A bulk donor with uniaxial chiral spin–orbit coupling, in a Zeeman field

In effective atomic units, H = ½p² + 0.6(σ_xp_x + σ_yp_y) + ½σ_zp_z − ½σ_z − 1/r, with Pauli matrices σ. Enclose E, the lowest level with J_z = L_z + σ_z/2 = 1/2, in the 3D continuum.

Bounds are rounded outwards (lower ones down, upper ones up). Gaps and percentages come from the printed numbers.

Without the attraction, H₀ has the lowest band ½p² − √((0.6p_x)² + (0.6p_y)² + (½p_z − 0.5)²). At its minimum the spin lies along the field, and the energy is E₀ = −0.5²/2 − 0.5 = −0.625.

Absorbing the coupling into a matrix gauge field costs at most (0.25 + 0.36 + 0.36)/2, so the diamagnetic inequality gives E ≥ −0.5 − 0.485 − 0.5 = −1.485. Giving 0.33p² to the attraction puts its lowest level in this sector, n = 1, at −0.5/0.66. Then the band of H₀ − 0.33p² starts at −0.5²/0.68 − 0.5 = −59/68. Together, E ≥ −1.6253. From above, the trial function e^(−λr) with nℓ, m, spin = 1s, 0, ↑ has ⟨H⟩ = 0.5λ² − λ − 0.5, and λ = 1 gives E ≤ −1.

To prove E ≥ ε, show that H − ε has no negative eigenvalue. For a share t of the kinetic energy, write H − ε = [t(p² + λ²)/2 − 1/r] + W. The bracket is diagonal in the Sturmians, which are Coulomb functions with the common exponent λ and ⟨1/r⟩ = 1, here times i^ℓ. Its entries are tλn − 1, with n = radial nodes + ℓ + 1, so only the first few are negative. If W ≥ 0, then W ≥ WP(PWP)⁻¹PW for any projector P (Aronszajn), and with P on a few Sturmians that leaves a finite matrix. For one function φ, with w = ⟨s, Wφ⟩ on each Sturmian s, the determinant changes sign, so that one negative eigenvalue is lifted, if ⟨φ, Wφ⟩ + Σw²/(tλn − 1) < 0. Sturmians left out of a table have w = 0.

Take t = 0.62, λ = 1.3 and ε = −1.36. Then the band of H₀ − 0.31p² starts at −0.5²/0.76 − 0.5 = −63/76. That is at least ε + tλ²/2 = −0.8361, so W ≥ 0. For the single Sturmian φ with nℓ, m, spin = 1s, 0, ↑,
  Wφ = [0.494/r + 0.515 + 0.6(σ_xp_x + σ_yp_y) + ½σ_zp_z − ½σ_z]φ.
The table has each operator's element between s and φ at λ = 1. By scaling, w is their sum with the weights 0.515/1.3 ≈ 0.396154, 0.6, 0.5 and −0.5/1.3 ≈ −0.384615, plus 0.494 for s = φ.
s (nℓ, m, spin) | overlap | σ_xp_x + σ_yp_y | σ_zp_z | σ_z | w | tλn − 1 | w²/(tλn − 1)
1s, 0, ↑ | 1 | 0 | 0 | 1 | 0.5055 | −0.194 | −1.317
2s, 0, ↑ | −√2/2 | 0 | 0 | −√2/2 | −0.008159 | 0.612 | 1.1e-4
2p, 1, ↓ | 0 | −1 | 0 | 0 | −0.6000 | 0.612 | 0.5882
2p, 0, ↑ | 0 | 0 | √2/2 | 0 | 0.3536 | 0.612 | 0.2043
The last column and ⟨φ, Wφ⟩ = 0.5055 add up to −0.019 < 0. That lifts the bracket's only negative entry, so E ≥ −1.36.

A mixture φ = Σ c·s does better, at t = 0.46, λ = 1.5 and ε = −1.255. Then the band of H₀ − 0.23p² starts at −0.5²/1.08 − 0.5 = −79/108. That covers ε + tλ²/2 = −0.7375. With ⟨X⟩ for ⟨s, Xφ⟩ at λ = 1.5,
  w = ⟨s, Wφ⟩ = 0.81·n·c + 0.13⟨1⟩ + 0.6⟨σ_xp_x + σ_yp_y⟩ + 0.5⟨σ_zp_z⟩ − 0.5⟨σ_z⟩.
s (nℓ, m, spin) | c | ⟨1⟩ | ⟨σ_xp_x + σ_yp_y⟩ | ⟨σ_zp_z⟩ | ⟨σ_z⟩ | w | tλn − 1 | w²/(tλn − 1)
1s, 0, ↑ | 10 | 7.138 | −2.000 | −1.414 | 7.138 | 3.552 | −0.31 | −40.70
2s, 0, ↑ | −1 | −6.0474 | 0 | 0 | −6.0474 | 0.6175 | 0.38 | 1.003
2p, 1, ↓ | 2 | 2.667 | −10.00 | 0 | −2.667 | −1.080 | 0.38 | 3.069
2p, 0, ↑ | −2 | −2.667 | 0 | 7.071 | −2.667 | 1.282 | 0.38 | 4.325
3s, 0, ↑ | 0 | 0.81650 | 1.1547 | 0.81650 | 0.81650 | 0.7990 | 1.07 | 0.5966
3p, 1, ↓ | 0 | −1.33333 | 1.41421 | 0 | 1.33333 | 0.008528 | 1.07 | 6.8e-5
3p, 0, ↑ | 0 | 1.3333 | 0 | −1.0000 | 1.3333 | −0.9933 | 1.07 | 0.9221
3d, 1, ↓ | 0 | 0 | 2.8284 | −2.0000 | 0 | 0.6970 | 1.07 | 0.4540
3d, 0, ↑ | 0 | 0 | 1.6330 | −2.3094 | 0 | −0.1749 | 1.07 | 0.029
Here Σ cw = 30.18 and the last column sums to −30.30. Their total is negative, so E ≥ −1.255.

Now P takes all Sturmians with n ≤ N. The upper bound is Rayleigh–Ritz's in the same shells, with its own λ, and both are checked in interval arithmetic.
N | functions | λ | t | lower | upper | gap/binding | seconds, given λ
1 | 1 | 1.3 | 0.62 | −1.36 | −1.00 | 0.58 | 0.009
2 | 4 | 1.4 | 0.5 | −1.2538 | −1.231 | 0.037 | 0.009
3 | 9 | 1.2 | 0.59 | −1.24466 | −1.24316 | 0.0024 | 0.009
5 | 25 | 1.5 | 0.45 | −1.2440460 | −1.2440360 | 1.6e-5 | 0.01
7 | 49 | 1.5 | 0.45 | −1.244042201 | −1.244042163 | 6.1e-8 | 0.01
The binding energy obeys 0.619042163 ≤ E₀ − E ≤ 0.619042201, and relative gaps use its lower end. The earlier lower bounds fall short of the best upper one by 39% (diamagnetic inequality), 62% (shared kinetic energy), 19% (one-function projection) and 1.8% (mixture).

Perturbation theory from −1/2 adds −0.5 at first order, and −0.485 (ℓ = 1) at second order. Its total, −1.485, is below the best lower bound by 39% of the binding energy.

Keeping only the lowest angular momenta, at N = 5 and the same λ, with t searched afresh:
max ℓ | its weight in ψ at N = 7 (uncertified) | lower | upper
0 | 0.8102 | −1.37 | −0.99
1 | 0.1861 | −1.2485 | −1.2396
2 | 0.0036 | −1.244071 | −1.244015
3 | 1.4e-5 | −1.2440466 | −1.2440351

The best Ritz function's moments (uncertified), with the first trial's in brackets, are ⟨1/r⟩ ≈ 1.14 (1.00), ⟨r⟩ ≈ 1.28 (1.50), ⟨σ_xp_x + σ_yp_y⟩ ≈ −0.439 (0), ⟨σ_zp_z⟩ ≈ −0.417 (0) and ⟨σ_z⟩ ≈ 0.879 (1.00).

Other levels, bounded the same way:
sector | level | lower | upper | level − E ≥ | ≤
J_z = −1/2 | 1 | −0.87011 | −0.87010 | 0.37393 | 0.37395
J_z = 3/2 | 1 | −0.81338 | −0.81337 | 0.43066 | 0.43068
J_z = −3/2 | 1 | −0.72283 | −0.72282 | 0.52121 | 0.52123

Varying a factor on the coupling:
factor | E₀ | binding at least | at most
0.3 | −0.51125 | 0.51153 | 0.51154
0.7 | −0.56125 | 0.56060 | 0.56061
1 | −0.625 | 0.61904 | 0.61905
1.4 | −0.745 | 0.72027 | 0.72034